Ground-state bootstrap of a circuit of five Josephson junctions on three islands

Superconducting islands 1, 2 and 3 and the ground, 0, are joined by the junctions 1–0, 1–2 (area 2), 1–3 (flux phase π), 2–3 (area 0.5) and 3–0. A junction of the default area, 1, has capacitance C and Josephson energy 2, in units of e²/2C. A further capacitance C joins each of 1–0, 2–0 and 3–0. H = 4nᵀc⁻¹n + V, where c is the capacitance matrix in units of C, nⱼ = −i ∂/∂φⱼ counts Cooper pairs, with no cut-off, and
  V = −2 cos φ₁ − 2 cos φ₃ + 2 cos(φ₁ − φ₃) − 4 cos(φ₁ − φ₂) − cos(φ₂ − φ₃).
Bound the ground energy E₀ on both sides.

Bounds, including derived ones, are rounded outwards (lower ones down, upper ones up). Gaps and growth factors come from the printed numbers.

Here c = [5, −2, −1; −2, 3.5, −0.5; −1, −0.5, 3.5], so the charging energy is (32n₁² + 40n₁n₂ + 24n₁n₃ + 44n₂² + 24n₂n₃ + 36n₃²)/27. The ground state is invariant under (φ₁, φ₂, φ₃) → (−φ₁, −φ₂, −φ₃). For an angle θ, write i[H, θ] = 2κm with [θ, m] = i, and V′ = i[m, V]. The stationarity of m sin tθ is the recursion 2κt⟨m cos tθ m⟩ = ⟨V′ sin tθ⟩ − ½κt³⟨cos tθ⟩. For instance, at t = 1:
  θ = φ₁: κ = 32/27, m = n₁ + 0.625n₂ + 0.375n₃, V′ = 2 sin φ₁ + 0.75 sin φ₃ − 1.25 sin(φ₁ − φ₃) + 1.5 sin(φ₁ − φ₂) + 0.25 sin(φ₂ − φ₃)
    ⟨m cos θ m⟩ = (216 − 128⟨cos φ₁⟩ + 162⟨cos φ₂⟩ − 135⟨cos φ₃⟩ − 216⟨cos 2φ₁⟩ − 81⟨cos(φ₁ + φ₃)⟩ + 81⟨cos(φ₁ − φ₃)⟩ + 135⟨cos(2φ₁ − φ₃)⟩ − 162⟨cos(2φ₁ − φ₂)⟩ − 27⟨cos(φ₁ + φ₂ − φ₃)⟩ + 27⟨cos(φ₁ − φ₂ + φ₃)⟩)/512
  θ = φ₁ − φ₃: κ = 44/27, m = (5n₁ + 2n₂ − 6n₃)/11, V′ = (10 sin φ₁ − 12 sin φ₃ − 22 sin(φ₁ − φ₃) + 12 sin(φ₁ − φ₂) + 8 sin(φ₂ − φ₃))/11
    ⟨m cos θ m⟩ = (−297 + 162⟨cos φ₁⟩ + 135⟨cos φ₃⟩ − 242⟨cos(φ₁ − φ₃)⟩ + 108⟨cos(φ₁ − φ₂)⟩ + 162⟨cos(φ₂ − φ₃)⟩ − 135⟨cos(2φ₁ − φ₃)⟩ − 162⟨cos(φ₁ − 2φ₃)⟩ + 297⟨cos(2φ₁ − 2φ₃)⟩ − 162⟨cos(2φ₁ − φ₂ − φ₃)⟩ − 108⟨cos(φ₁ + φ₂ − 2φ₃)⟩)/968

For a real periodic F, H is the local energy ε = (H exp F)/exp F plus a positive form in the operators ∂ⱼ − ∂ⱼF. Take
  F = 0.6 cos φ₁ + 0.6 cos φ₃ − 0.4 cos(φ₁ − φ₃) + cos(φ₁ − φ₂) + 0.2 cos(φ₂ − φ₃)
  ∂₁F = −0.6 sin φ₁ + 0.4 sin(φ₁ − φ₃) − sin(φ₁ − φ₂)
  ∂₂F = sin(φ₁ − φ₂) − 0.2 sin(φ₂ − φ₃)
  ∂₃F = −0.6 sin φ₃ − 0.4 sin(φ₁ − φ₃) + 0.2 sin(φ₂ − φ₃)
  ε = (−872 − 726 cos φ₁ − 252 cos φ₂ − 690 cos φ₃ + 144 cos 2φ₁ + 108 cos(φ₁ + φ₃) + 682 cos(φ₁ − φ₃) − 1736 cos(φ₁ − φ₂) − 275 cos(φ₂ − φ₃) + 162 cos 2φ₃ − 120 cos(2φ₁ − φ₃) + 180 cos(2φ₁ − φ₂) + 24 cos(φ₁ + φ₂ − φ₃) − 144 cos(φ₁ − 2φ₃) − 24 cos(φ₁ − φ₂ + φ₃) + 72 cos(φ₂ − 2φ₃) + 88 cos(2φ₁ − 2φ₃) − 120 cos(2φ₁ − φ₂ − φ₃) + 450 cos(2φ₁ − 2φ₂) − 64 cos(φ₁ + φ₂ − 2φ₃) + 120 cos(φ₁ − 2φ₂ + φ₃) + 28 cos(2φ₂ − 2φ₃))/675
A sum of squares proves ε ≥ −4.71, so E₀ ≥ −4.71.

At level L, an operator O combines products of up to L of V's exponentials, and of up to L − 1 with one nⱼ. Every state has ⟨O†O⟩ ≥ 0, and the ground state is stationary and has ⟨O†[H, O]⟩ ≥ 0 too. The least and greatest ⟨H⟩ that they allow bound E₀, by exactly checked semidefinite duals. The gap is from the lower bound to the best trial energy, relative to the zero-point energy, E₀ − min V ≈ 3.03.

L | operators | lower, from ⟨O†O⟩ alone | lower | upper | gap | seconds
1 | 14 | −4.47 | −4.33 | none | 0.10 | 0.1
2 | 78 | −4.051 | −4.0206 | −2.98 | 0.0026 | 10

Trial states give E₀ ≤ −3.03 (a product state) and E₀ ≤ −4.0127 (all |nⱼ| ≤ 9). With constraints left out at level 2:

restriction | lower | distance from the best trial energy grows by
⟨O†[H, O]⟩ ≥ 0 only at level 1, stationarity kept | −4.048 | ×4.5
no product of two exponentials | −4.068 | ×7.0
no new operator uses φ₂ − φ₃ | −4.025 | ×1.6

The constraints bound other means too. The last two columns are uncertified.

mean of | certified at level 2, with ⟨H⟩ ≤ the trial energy | an optimum of ⟨O†O⟩ ≥ 0 at level 1 | product state
cos φ₁ | [0.592, 0.650] | 0.61 | 0.80
cos(φ₁ − φ₂) | [0.7845, 0.7933] | 0.78 | 0.61
cos(φ₁ − φ₃) | [0.214, 0.293] | 0.13 | 0.46
cos(φ₂ − φ₃) | [0.285, 0.360] | 0.29 | 0.44

The mean of 2 cos(φ₁ − φ₃) is provably positive, so that term is frustrated. O = −sin φ₁ + 0.8 sin φ₃ − 0.5 sin(φ₁ − φ₃) − 0.2 sin(φ₂ − φ₃) has zero mean, ⟨O[H, O]⟩ ≤ 1.845 and ⟨O²⟩ ≥ 1.735, so E₁ − E₀ ≤ 1.064 (diagonalization gives 0.892). With a flux phase of π on junction 2–3 instead, level 2 and a trial state put E₀ in [−4.3577, −4.3514], lower by at least 0.330. The harmonic approximation min V + ½Σω, with min V ≈ −7.047 and ω ≈ 1.07, 2.33, 3.47, gives −3.612, which is provably too high.